Two-electron density-matrix bounds for ClClO, (4e, 4o)

The model geometry is Cs, with these bond lengths in Å: Cl1–O 1.52; Cl1–Cl2 2.20. Angle: Cl2–Cl1–O 115°. H is the Coulomb Hamiltonian of 4 electrons in the 4 natural orbitals of a ¹A′ CASSCF/cc-pVTZ solution, with 19 inner orbitals (14 a′, 5 a″) kept full. This finite model is defined by its integrals in double precision, and its lower bounds say nothing about the continuum.

Orbitals (Cs labels; main atomic weights):
1 (a′): σ(Cl1–O); O 2p 55%, Cl1 3p 40%
2 (a′): mixed; O 2p 70%, Cl2 3p 18%
3 (a′): σ*(Cl1–Cl2); Cl1 3p 32%, Cl2 3p 27%, O 2p 27%, non-valence 11%
4 (a′): σ*(Cl1–O); Cl1 3p 43%, O 2p 36%

The determinant Φ with occupations |2200⟩ lies at −993.7161 hartree. E is H's lowest singlet eigenvalue, in millihartree (mEh) from there, and −E will be called the correlation energy. How closely does each positivity condition bound E, and what does it forbid?

Energy bounds are rounded outwards (lower ones down, upper ones up). The gaps and percentages that follow come from the printed numbers, and are rounded down where marked ≥.

⟨H⟩ is linear in the one- and two-electron density matrices (the moments), so its minimum under conditions that every state obeys is a lower bound, here certified in interval arithmetic. The minimizing moments are called the optimum. With annihilators a, occupations n = a†a and their total N, ⟨B†B⟩ ≥ 0 for any linear combination B of monomials aa (D), a†a† (Q) or a†a (G). For aaa (T1) or a†aa (T2), the three-electron terms cancel in ⟨B†B + BB†⟩ ≥ 0. The moments are spin-invariant, and obey the sum rules ⟨X(N − 4)⟩ = ⟨XS_z⟩ = 0 for X = 1 or a†a. So the 4 electrons form 3 singlet and 3 triplet pairs, as do the 4 holes. The 86 distinct moments fill blocks of these sizes.
operators | A′
D, Q, spin 0 | 10
D, Q, spin 1 | 6
G, spin 0 | 16
G, spin 1 | 16
T1, spin 1/2 | 20
T1, spin 3/2 | 4
T2, spin 1/2 | 64
T2, spin 3/2 | 24

H couples Φ by V = 175 mEh to a function with occupations |2020⟩ that lies Δ = 687 above it, so those two alone reach about Δ/2 − √(V² + Δ²/4) = −42. Full CI (20 ¹A′ functions) gives a state Ψ with the leading weights |2200⟩ 0.934, |2020⟩ 0.037, |1111⟩ 0.017, |0202⟩ 0.0098, |0022⟩ 0.0014, |2002⟩ 0.00039 and occupations 1.959, 1.905, 0.095, 0.041. Ψ proves E ≤ −87.847 and is numerically exact, so a lower bound's gap to that is its own slack. Among cheaper upper bounds, CISD (15 functions) gives −83.9 and CISDT (19 functions) gives −84.8.

In the ladder, Pauli caps each spin orbital at one electron. An eigenvalue is the least value of a condition's mean square over B with coefficients of norm 1, and the last column has those below −10⁻⁵ of the next two conditions, at each optimum.
conditions | E ≥ | gap | gap over −E | seconds | eigenvalues
D | −384 | 296.153 | 337% | 0.02 | Q −0.87, G −1.9
D+Pauli | −384 | 296.153 | 337% | 0.02 | Q −0.87, G −1.9
DQ | −311 | 223.153 | 254% | 0.02 | G −0.53, T1 −0.25
DG | −92.40 | 4.553 | 5.2% | 0.03 | Q −0.018, T1 −0.014
DQG | −91.19 | 3.343 | 3.8% | 0.04 | T1 −0.0059, T2 −0.0086
DQG+T1 | −89.392 | 1.545 | 1.8% | 0.05 | T2 −0.0019
DQG+T2 | −88.173 | 0.326 | 0.37% | 0.1 | –
DQG+T1+T2 | −88.173 | 0.326 | 0.37% | 0.1 | –

The D+Pauli optimum violates Q, for example on orbital 1 [σ(Cl1–O)]. For B = a†₁↑a†₁↓, B†B = (1−n₁↑)(1−n₁↓) = 1 − n₁↑ − n₁↓ + n₁↑n₁↓ has the mean 0.011 in Ψ, but −0.461 in that optimum. In all, Q closes 25% of the D+Pauli gap. Imposing this inequality alone gives E ≥ −378, or 8.2% of the gain from Q.

The DQ optimum violates G, for example on orbitals 1 [σ(Cl1–O)], 2 [mixed], 3 [σ*(Cl1–Cl2)] and 4 [σ*(Cl1–O)]. Take B₁ = a†₄↓a₁↓, B₂ = a†₃↑a₂↑ and B₃ = a†₁↑a₄↑.
rounded mean of | Ψ | DQ
B₁†B₁ = n₁↓(1−n₄↓) = n₁↓ − n₁↓n₄↓ | 0.979 | 0.884
B₂†B₂ = n₂↑(1−n₃↑) = n₂↑ − n₂↑n₃↑ | 0.952 | 0.882
B₃†B₃ = (1−n₁↑)n₄↑ = n₄↑ − n₁↑n₄↑ | 0.020 | 0.116
B₁†B₂ = a†₁↓a₄↓a†₃↑a₂↑ = −a†₁↓a†₃↑a₄↓a₂↑ | −0.015 | 0.000
B₁†B₃ = a†₁↓a₄↓a†₁↑a₄↑ = a†₁↑a†₁↓a₄↓a₄↑ | −0.103 | −0.325
B₂†B₃ = a†₂↑a₃↑a†₁↑a₄↑ = −a†₁↑a†₂↑a₄↑a₃↑ | 0.053 | 0.320
For B = B₁ − B₂ + 2B₃, the last column gives ⟨B†B⟩ = 0.884 + 0.882 + 4×0.116 − 2×0.000 − 4×0.325 − 4×0.320 = −0.350, against 1.417 in Ψ. In all, G closes 99% of the DQ gap. Imposing this 3×3 block alone gives E ≥ −269.4, or 19% of the gain from G.

The DG optimum violates Q, for example on orbitals 1 [σ(Cl1–O)], 2 [mixed] and 3 [σ*(Cl1–Cl2)]. Take B₁ = a†₃↑a†₃↓, B₂ = a†₂↑a†₂↓ and B₃ = a†₁↑a†₁↓.
rounded mean of | Ψ | DG
B₁†B₁ = (1−n₃↑)(1−n₃↓) = 1 − n₃↑ − n₃↓ + n₃↑n₃↓ | 0.944 | 0.943
B₂†B₂ = (1−n₂↑)(1−n₂↓) = 1 − n₂↑ − n₂↓ + n₂↑n₂↓ | 0.039 | 0.043
B₃†B₃ = (1−n₁↑)(1−n₁↓) = 1 − n₁↑ − n₁↓ + n₁↑n₁↓ | 0.011 | 0.013
B₁†B₂ = a₃↓a₃↑a†₂↑a†₂↓ = a†₂↑a†₂↓a₃↓a₃↑ | −0.189 | −0.200
B₁†B₃ = a₃↓a₃↑a†₁↑a†₁↓ = a†₁↑a†₁↓a₃↓a₃↑ | −0.012 | −0.035
B₂†B₃ = a₂↓a₂↑a†₁↑a†₁↓ = a†₁↑a†₁↓a₂↓a₂↑ | 0.004 | −0.005
For B = B₁ + 4B₂ + 3B₃, the last column gives ⟨B†B⟩ = 0.943 + 16×0.043 + 9×0.013 − 8×0.200 − 6×0.035 − 24×0.005 = −0.182, against 0.179 in Ψ. In all, Q closes 27% of the DG gap. Imposing this 3×3 block alone gives E ≥ −92.06, or 28% of the gain from Q. All of Q on these 3 orbitals gives E ≥ −91.93, or 39% of that gain.

The DQG optimum violates T1, for example on orbitals 1 [σ(Cl1–O)], 2 [mixed], 3 [σ*(Cl1–Cl2)] and 4 [σ*(Cl1–O)]. Take B₁ = a₃↓a₃↑a₁↑ and B₂ = a₄↑a₃↑a₂↓ (braces are anticommutators).
rounded mean of | Ψ | DQG
{B₁†, B₁} = n₁↑n₃↑n₃↓ + (1−n₁↑)(1−n₃↑)(1−n₃↓) = 1 − n₁↑ − n₃↑ − n₃↓ + n₁↑n₃↑ + n₁↑n₃↓ + n₃↑n₃↓ | 0.0467 | 0.0522
{B₂†, B₂} = n₂↓n₃↑n₄↑ + (1−n₂↓)(1−n₃↑)(1−n₄↑) | 0.0055 | 0.0040
{B₁†, B₂} = [n₃↑ + (1−n₃↑)]a†₁↑a†₃↓a₄↑a₂↓ = a†₁↑a†₃↓a₄↑a₂↓ | 0.0152 | 0.0180
In the last column the cross term's size exceeds the Cauchy–Schwarz limit √(0.0522×0.0040) = 0.0144. For B = B₁ − 3B₂, ⟨B†B + BB†⟩ = 0.0522 + 9×0.0040 − 6×0.0180 = −0.0198, against 0.0050 in Ψ. In all, T1 closes 54% of the DQG gap. Imposing this 2×2 block alone gives E ≥ −90.62, or 32% of the gain from T1.

The DQG optimum violates T2, for example on orbitals 1 [σ(Cl1–O)], 2 [mixed], 3 [σ*(Cl1–Cl2)] and 4 [σ*(Cl1–O)]. Take B₁ = a†₂↓a₃↑a₁↓ and B₂ = a†₂↓a₄↓a₂↑.
rounded mean of | Ψ | DQG
{B₁†, B₁} = n₁↓(1−n₂↓)n₃↑ + (1−n₁↓)n₂↓(1−n₃↑) = n₂↓ − n₁↓n₂↓ + n₁↓n₃↑ − n₂↓n₃↑ | 0.0477 | 0.0526
{B₂†, B₂} = n₂↑(1−n₂↓)n₄↓ + (1−n₂↑)n₂↓(1−n₄↓) | 0.0065 | 0.0039
{B₁†, B₂} = [(1−n₂↓) + n₂↓]a†₁↓a†₃↑a₄↓a₂↑ = a†₁↓a†₃↑a₄↓a₂↑ | 0.0152 | 0.0180
In the last column the cross term's size exceeds the Cauchy–Schwarz limit √(0.0526×0.0039) = 0.0143. For B = B₁ − 3B₂, ⟨B†B + BB†⟩ = 0.0526 + 9×0.0039 − 6×0.0180 = −0.0203, against 0.0150 in Ψ. In all, T2 closes 90% of the DQG gap. Imposing this 2×2 block alone gives E ≥ −90.99, or 6.6% of the gain from T2.

T2 closes 79% of the DQG+T1 gap. Its eigenvalue −0.0019 at that optimum belongs to B = 0.64 n₃↑a₂↑ + 0.38 n₃↓a₂↑ + 0.26 a†₃↓a₃↑a₂↓ − 0.25 a†₂↓a₃↓a₃↑ − 0.21 a†₁↓a₄↓a₂↑ + …

The optima's moments, here and above, are uncertified. In this selection, n with no arrow counts both spins, and S is an orbital's spin.
rounded mean of | Ψ | DQG+T1+T2 | DQG+T1 | DQG | DQ
n₁ | 1.959 | 1.958 | 1.956 | 1.955 | 1.767
n₂ | 1.905 | 1.905 | 1.903 | 1.897 | 1.765
n₃ | 0.095 | 0.095 | 0.096 | 0.103 | 0.236
n₄ | 0.041 | 0.043 | 0.044 | 0.045 | 0.233
a†₃↑a†₃↓a₂↓a₂↑ | −0.189 | −0.188 | −0.190 | −0.201 | −0.322
a†₄↑a†₄↓a₁↓a₁↑ | −0.103 | −0.105 | −0.105 | −0.115 | −0.325
a†₄↑a†₄↓a₂↓a₂↑ | −0.020 | −0.018 | −0.017 | −0.020 | −0.006
S₁·S₄ | −0.012 | −0.012 | −0.014 | −0.013 | −0.001
S₂·S₃ | −0.012 | −0.011 | −0.013 | −0.010 | −0.006

So −88.173 ≤ E ≤ −87.847. CISD provably holds at least 83.9/91.19 ≥ 92.0% of the correlation energy by DQG, and 83.9/88.173 ≥ 95.1% by DQG+T1+T2.